An electron outside a charged metal sphere

The sphere has radius a = 3 and charge 1, and the electron has ℓ = 4. At height z, with the centrifugal term included, v = 0.25/z − 0.25/(z + 6) − 11.5/(z + 3)² + 1/(z + 3). In atomic units H = −½ d²/dz² + V on the continuum z > 0, with a hard wall at 0 and V = −v. Enclose E, the lowest level.

Bounds are rounded outwards (lower ones down, upper ones up). Gaps and percentages come from the printed numbers.

Near 0, v ≈ 0.25/z − 71/72, and far out v ≈ 1/(z + 3) − 10/(z + 3)² + 13.5/(z + 3)⁴.

The positive function ψ = z (z + 0.057)^(−0.02508) exp(−0.05z) has
  Hψ/ψ = V − 0.00125 + 0.49/z − 0.441254/(z + 0.057) − 0.0128545032/(z + 0.057)².
Interval arithmetic shows that this exceeds −0.0236 everywhere, so by Barta's theorem E does too.
Some values, each from the unrounded v:
z | z·v | V | Hψ/ψ
0.7 | −0.175 | 0.250 | 0.343
2 | −0.333 | 0.166 | 0.192
6 | −0.0602 | 0.0100 | 0.0172
10 | 0.183 | −0.0183 | −0.0145
20 | 0.492 | −0.0246 | −0.0234
40 | 0.714 | −0.0179 | −0.0179
60 | 0.801 | −0.0134 | −0.0138
100 | 0.877 | −0.00877 | −0.00953

Temple's E ≥ ⟨H⟩ − variance/(ρ − ⟨H⟩) needs a floor ρ under all but one level. Counting nodes in a staircase below V gives ρ = −0.01436. The trial φ = z (1 − 0.191z)exp(−0.059z) has Hφ = z (0.0234715 + 0.0003324355z)exp(−0.059z) + (V + 0.25/z)φ, so ⟨H⟩ ≈ 0.00063 − 0.01728 = −0.01665, the first term being kinetic, with variance 2.95e-5. Subtracting 2.95e-5/0.00229 gives E ≥ −0.030.

Lehmann's and Ritz's bounds from z (1 + (α − 0.25)z)exp(−αz), with a geometric sequence of α chosen afresh in each row. The moments (uncertified) are Ritz's, and the variance is that of the mixture with the highest Temple bound. Gaps are relative to the binding at the best upper bound.
functions | first α | ratio | ⟨z⟩ | ⟨v⟩ | variance | lower | upper | gap/binding | seconds, given the α
1 | 0.059 | – | 45.2 | 0.0173 | 3.0e-5 | −0.030 | −0.016 | 0.70 | 0.2
2 | 0.12 | 1.2 | 26.9 | 0.0216 | 1.6e-6 | −0.02020 | −0.01990 | 0.015 | 0.02
3 | 0.15 | 1.2 | 24.6 | 0.0222 | 5.0e-7 | −0.020151 | −0.020064 | 0.0043 | 0.02
5 | 0.1 | 1.3 | 24.4 | 0.0223 | 3.8e-7 | −0.020090 | −0.020067 | 0.0011 | 0.03
8 | 0.09 | 1.3 | 24.3 | 0.0223 | 1.1e-9 | −0.02007382 | −0.02007362 | 1.0e-5 | 0.03
12 | 0.09 | 1.3 | 24.3 | 0.0223 | 1.2e-11 | −0.0200736281 | −0.0200736260 | 1.0e-7 | 0.04

So −0.0200736281 ≤ E ≤ −0.0200736260. Half of the variance comes from z < 3.5 with one function, and from z < 74 with 12. Relative to the binding energy, the earlier lower bound falls short of the best upper one by 18% (Barta). The state is bound by about 546 meV, 1.3 nm above the wall on average.

Varying a:
a | lower | upper
1.05 | −0.020004 | −0.020002
2.1 | −0.020026 | −0.020024
3 | −0.020074 | −0.020073
4.2 | −0.020221 | −0.020220
8.4 | −0.022902 | −0.022901